Heat-bath dynamics of the paths of a 3-state Markov chain

A doubly infinite sequence of the letters a, b, c is a stationary Markov chain, whose transition matrix is [[4,0,2], [2,1,3], [1,3,2]]/6. At rate 1 each site is redrawn given all the others. Bound the generator's gap Δ in equilibrium.

All bounds are rounded outwards (lower ones down, upper ones up). The percentage width comes from the printed bounds, as does the percentage after “at least”, which is rounded down.

Minus the generator is H = Σhᵢ, with projectors hᵢ = 1 − (conditional average over site i). In each context, with a dot for that site, the odds of a:b:c are
8:0:1 in a·a
2:0:1 in a·c
8:2:3 in b·a
0:1:9 in b·b
4:3:6 in b·c
2:3:1 in c·a
0:1:2 in c·b
2:9:4 in c·c
Elsewhere its value is forced.
The moves connect all fillings of 2 or more sites, so only constants are invariant.

Path coupling gives Δ ≥ κ if a one-site difference between two copies always heals faster, by κ, than it spreads. The same update rule extends to forbidden configurations, so the copies may pass through those. The difference heals at rate 1, and spreads at the total variation by which it shifts a neighbour's law. When the site beyond is a, b, c, that is:
difference | left | right | worst total
a/b | 8/9, 87/130, 1/2 | 32/117, 1/10, 14/39 | 146/117
a/c | 2/9, 4/13, 1/5 | 5/9, 1/3, 3/5 | 59/65
b/c | 2/3, 57/130, 2/5 | 9/26, 7/30, 24/65 | 202/195
So κ = 1 − 146/117 = −29/117, which fails.

H² is H plus anticommutators, and only nearby ones can be negative. They obey {hᵢ,hⱼ} ≥ −c(hᵢ + hⱼ), with c the largest canonical correlation below 1 between the two sites, given the rest. The leading cases, one for each nonzero value:
context | joint weights | c²
a··a | [[16,0,2], [0,0,0], [2,3,1]] | 37/81
a··b | [[0,0,4], [0,0,0], [0,1,2]] | 4²/(4·3·1·6) = 2/9
a··c | [[16,0,8], [0,0,0], [2,9,4]] | 14/27
b··a | [[32,0,4], [8,2,3], [12,18,6]] | 395460x² − 137761x + 1296 = 0, x = 0.339
b··b | [[0,0,12], [0,1,9], [0,9,18]] | 0.133
b··c | [[16,0,8], [4,3,6], [6,27,12]] | 164775x² − 63206x + 972 = 0, x = 0.368
c··a | [[16,0,2], [24,6,9], [8,12,4]] | 1170x² − 283x + 4 = 0, x = 0.227
c··b | [[0,0,2], [0,1,9], [0,2,4]] | 8/75
c··c | [[8,0,4], [12,9,18], [4,18,8]] | 325x² − 87x + 2 = 0, x = 0.242
So c ≤ 0.721: H² ≥ (1 − 2c)H has coefficient −0.442 and fails.

The transfer matrix on a, b, c is [[4,0,2], [2,1,3], [1,3,2]]/6. From (x − 1)(12x² − 2x − 1) = 0 its top eigenvalue is 1, with left vector (11, 6, 10) and right (1, 1, 1). So P(aa) = 22/81, P(ac) = 11/81, P(ba) = 2/27, P(bb) = 1/27, P(bc) = 1/9, P(ca) = 5/81, P(cb) = 5/27, P(cc) = 10/81.

Upper bounds. A test function Σₓe^(ikx)uₓ gives Δ ≤ f/S, its Dirichlet form over its variance, per site. Below, [w] is 1 where the string w occurs and 0 elsewhere. For u = [a] at k = 0, f sums probability × rate × |change|² over one direction of each move that contributes: a(c→a)a 11/486 × 8/9 × 1; a(c→a)c 11/243 × 2/3 × 1; b(b→a)a 1/81 × 8/13 × 1; b(b→a)c 1/54 × 4/13 × 1; b(c→a)a 1/54 × 8/13 × 1; b(c→a)c 1/27 × 4/13 × 1; c(b→a)a 5/81 × 1/3 × 1; c(b→a)c 5/54 × 2/15 × 1; c(c→a)a 5/243 × 1/3 × 1; c(c→a)c 10/243 × 2/15 × 1. S is the Fourier sum of the covariances at all distances, and both come from unrounded values. The best few distinct bounds from each length of string, with k the best multiple of π/2 or π/3 for each u:
u | mean | covariance at distance 0, 1, … | k | S | f | Δ ≤
[a] | 11/27 | 176/729, 77/729, 55/1458 | 0 | 3784/6561 | 0.132 | 0.229
[a] − [b] | 5/27 | 434/729, 146/729, 121/1458 | 0 | 8278/6561 | 0.343 | 0.272
[a] − [c] | 1/27 | 566/729, 143/729, 71/729 | 0 | 9658/6561 | 0.460 | 0.313
[b] − [c] | −4/27 | 416/729, −115/729, 31/1458 | π | 1000/1053 | 0.422 | 0.445
[aa] | 22/81 | 1298/6561, 704/6561, 308/6561 | 0 | 0.561 | 0.157 | 0.280
[cb] | 5/27 | 110/729, −25/729, 35/2916 | π | 20/81 | 757/4860 | 0.631
[aaa] | 44/243 | 0.148, 0.0879, 0.0477 | 0 | 0.486 | 0.170 | 0.350
[cbc] | 5/54 | 245/2916, −25/2916, 85/5832 | π | 565/4212 | 0.08785 | 0.655
Optimizing u on 2, 3, 4, 5, 6 sites (5, 13, 34, 89, 233 parameters, 0.4 s) gives Δ ≤ 0.2202, 0.21172, 0.21140, 0.21135, 0.21135 at k = 0.

Lower bounds. Let εₘ be the least nonzero level of m consecutive terms with the worst fixed boundary. Terms more than 1 apart commute, so their products are ≥ 0, and ‖h‖ ≤ 1. Squaring the block and adding its translates, as Knabe did, then gives Δ ≥ (mεₘ − 1)/(m − 1). Gosset and Mozgunov's weights j(m + 1 − j) on the terms give (28/27)(ε₆ − 3/28) at m = 6. A semidefinite program also finds a γ for which H² − γH splits into positive m-term pieces and positive distant products, so Δ ≥ γ.
m | largest matrix | εₘ ≥ | that boundary | Knabe | Gosset–Mozgunov | unknowns in the program | γ | seconds
2 | 8 | 0.2799 | a…c | none | none | 16 | 0.124 | 0.06
3 | 21 | 0.2611 | a…c | none | none | 155 | 0.2063 | 0.1
4 | 55 | 0.2433 | a…c | none | 0.0515 | 1180 | 0.2101 | 1
5 | 144 | 0.2344 | a…c | 0.043 | 0.100 | 8394 | 0.21098 | 109
6 | 377 | 0.2284 | a…c | 0.0740 | 0.125 | – | not run | 0.5

So 0.21098 ≤ Δ ≤ 0.21135, a width of 0.18% of the upper bound. The level ε₆ exceeds Δ by at least 8.0%.